A moment hierarchy for spins 1/2 on a polyhedron of 4 quadrilaterals and 8 pentagons

All 18 sites have spin s = 1/2. H = Σ J Sᵢ·Sⱼ over 28 bonds:
J = 1 on the path 1–2–…–18, 1–7, 1–15, 2–16, 3–6, 4–17, 5–9, 7–13, 8–11, 10–17, 12–18, 14–18
It has 262,144 states and 16 site symmetries. Enclose its ground-state energy E₀.

Bounds are rounded outwards (lower ones down, upper ones up). Gaps and percentages come from the printed bounds.

Luttinger–Tisza. As a matrix, J + diag(μ) ⪰ 0 for μ = 2.57 on {1…6,8…16,18} and 2.79 on {7,17}. Then H + ½Σ μSᵢ² is a sum of squares, and E₀ ≥ −½Σ μ s(s+1) = −½(16×2.57×0.75 + 2×2.79×0.75) ≥ −17.5125. With s² instead, unentangled states have ⟨H⟩ ≥ −5.8375.

Or split H into solvable pieces and their symmetry images, and add up the minima. S(A) sums the spins on the sites A:
  0.5 S₇·S(1,6,8,13) ≥ −0.5×(1/2)×(2 + 1) = −0.75; likewise S₁₇·S(4,10,16,18)
  0.5 S₁·S(2,7,15) ≥ −0.5×(1/2)×(3/2 + 1) = −0.625 [8 images]
  0.5 S₂·S(1,3,16) ≥ −0.5×(1/2)×(3/2 + 1) = −0.625 [8 images]
Pairs in several pieces get their full J: 2×0.5 = 1 on 1–2, 1–7, 2–3 (and pairs equivalent by symmetry). So E₀ ≥ −2×0.75 − 8×0.625 − 8×0.625 = −11.5. Luttinger–Tisza's optimum would make 0.5 S₁·S(2,7,15) ≈ −0.96, below its minimum.

From above, couple spins of sizes a and b to c (a ⊗ b → c), step by step. In a coupled state Sᵢ acts as gᵢS(A) (projection theorem), with g = 1 at first. Joining A to B adds the energy K times the product S(A)·S(B), where K = Σ J gᵢgⱼ over the bonds between them:
  Align S(1,16) to 1: g = 1/2.
  Align S(2,15) to 1: g = 1/2.
  Align S(3,5,17) to 3/2: g = 1/3.
  Align S(8,10) to 1: g = 1/2.
  Align S(9,11) to 1: g = 1/2.
  Align S(12,14) to 1: g = 1/2.
  S(12,14) with S₁₈, 1 ⊗ 1/2 → 1/2: product (0.75 − 2 − 0.75)/2 = −1, K = 2×1×(1/2) = 1, energy −1; g scales by (2 − 1)/0.75 = 4/3 and −1/3.
  S(3,5,17) with S₄, 3/2 ⊗ 1/2 → 1: product (2 − 3.75 − 0.75)/2 = −1.25, K = 3×1×(1/3) = 1, energy −1.25; g scales by (3.75 − 1.25)/2 = 5/4 and −1/4.
  S₇ with S(12,14,18), 1/2 ⊗ 1/2 → 1: product (2 − 0.75 − 0.75)/2 = 0.25, K = 0, energy 0; g scales by 1/2 and 1/2.
  S(1,16) with S(2,15), 1 ⊗ 1 → 0: product (0 − 2 − 2)/2 = −2, K = 4×1×(1/2)×(1/2) = 1, energy −2.
  S(7,12,14,18) with S₁₃, 1 ⊗ 1/2 → 1/2: product (0.75 − 2 − 0.75)/2 = −1, K = 1×(1/2) + 2×1×(1/3) = 7/6, energy −7/6; g scales by (2 − 1)/0.75 = 4/3 and −1/3.
  S(8,10) with S(9,11), 1 ⊗ 1 → 0: product (0 − 2 − 2)/2 = −2, K = 4×1×(1/2)×(1/2) = 1, energy −2.
  S(3,4,5,17) with S(7,12,13,14,18), 1 ⊗ 1/2 → 3/2: product (3.75 − 2 − 0.75)/2 = 0.5, K = 1×(−2/9)×(5/12) = −5/54, energy −5/108; g scales by (2 + 0.5)/3.75 = 2/3 and 1/3.
  S(3,4,5,7,12,13,14,17,18) with S₆, 3/2 ⊗ 1/2 → 1: product (2 − 3.75 − 0.75)/2 = −1.25, K = 2×1×(5/18) + 1×(2/9) = 7/9, energy −35/36.
So E₀ ≤ −1 − 1.25 − 2×2 − 7/6 − 5/108 − 35/36 = −911/108, with S = 1 carried by S(3…7,12,13,14,17,18).

Matrix-product states of spin 0 keeping 10, 30, 100 and 120 multiplets (2 s) certify E₀ ≤ −9.2342, −9.2930, −9.2938 and −9.2938. From below, minimize ⟨H⟩ over moments that obey ⟨O†O⟩ ≥ 0 for O in a growing span of operators, and two commutator conditions that any ground state meets. Quadratics are Sᵢ·Sⱼ, Sᵢ×Sⱼ and the symmetric traceless tensors SᵢᵃSⱼᵇ. Gaps are relative to the best trial energy, −9.2938:
  the identity and the 18 spins, which is Luttinger–Tisza with the best μ (19 moments, <0.1 s): E₀ ≥ −17.4550, gap 88%
  + quadratics on the 28 bonds (102 moments, <0.1 s): E₀ ≥ −10.4362, gap 12%
  + quadratics on 80 pairs within distance 2 (469 moments, 0.5 s): E₀ ≥ −10.1418, gap 9.1%
  + quadratics on all 153 pairs (691 moments, 2 s): E₀ ≥ −9.8030, gap 5.5%
  + ⟨[H, Sᵢ·Sⱼ×Sₖ]⟩ = 0 (691 moments, 2 s): E₀ ≥ −9.7442, gap 4.8%
  + ⟨[O†, [H, O]]⟩ ≥ 0 (691 moments, 6 s): E₀ ≥ −9.7187, gap 4.6%
  + Sᵢ(Sⱼ·Sₖ) and Sᵢ·Sⱼ×Sₖ on connected sites (1811 moments, 11 s): E₀ ≥ −9.4597, gap 1.8%
So −0.52554 ≤ E₀/18 ≤ −0.51632. Entanglement gains at least −5.8375 + 9.2938 = 3.4563, and the enclosure's width, 0.1659, is 4.8% of that.

The quadratics gain 7.652 in reaching −9.8030. That bound falls to −10.0644 (3% of the gain lost) without Sᵢ·Sⱼ, falls to −10.0505 (3% of the gain lost) without Sᵢ×Sⱼ and falls to −9.8138 (under 1% of the gain lost) without the tensors.

Uncertified mean ⟨Sᵢ·Sⱼ⟩ in the last relaxation (trial state in brackets), for 72 of the 153 pairs:
  distance 1: −0.403 (−0.394) on 16 pairs like 1–2, −0.258 (−0.256) on 8 pairs like 1–7, −0.236 (−0.235) on 4 pairs like 2–3
  distance 2: 0.075 (0.073) on 16 pairs like 1–3, 0.002 (−0.005) on 8 pairs like 1–6, 0.137 (0.158) on 4 pairs like 1–8, 0.228 (0.235) on 4 pairs like 1–16
  distance 3: −0.015 (−0.012) on 8 pairs like 1–4
  distance 4: 0.119 (0.149) on 4 pairs like 1–10
The pieces' gap of 24% arises as the trial state's unrounded correlations give 0.5 S₇·S(1,6,8,13) ≈ −0.51 against −0.75, 0.5 S₁·S(2,7,15) ≈ −0.52 against −0.625 and 0.5 S₂·S(1,3,16) ≈ −0.51 against −0.625.

With ⟨H⟩ at most the trial energy, quadratics and commutators certify that in any ground state ⟨Sᵢ·Sⱼ⟩, averaged over the 4 pairs like 2–3, is in [−0.427, −0.002], out of [−0.75, 0.25]. Likewise S(S+1) ≤ 3.6, so the total spin is at most 1.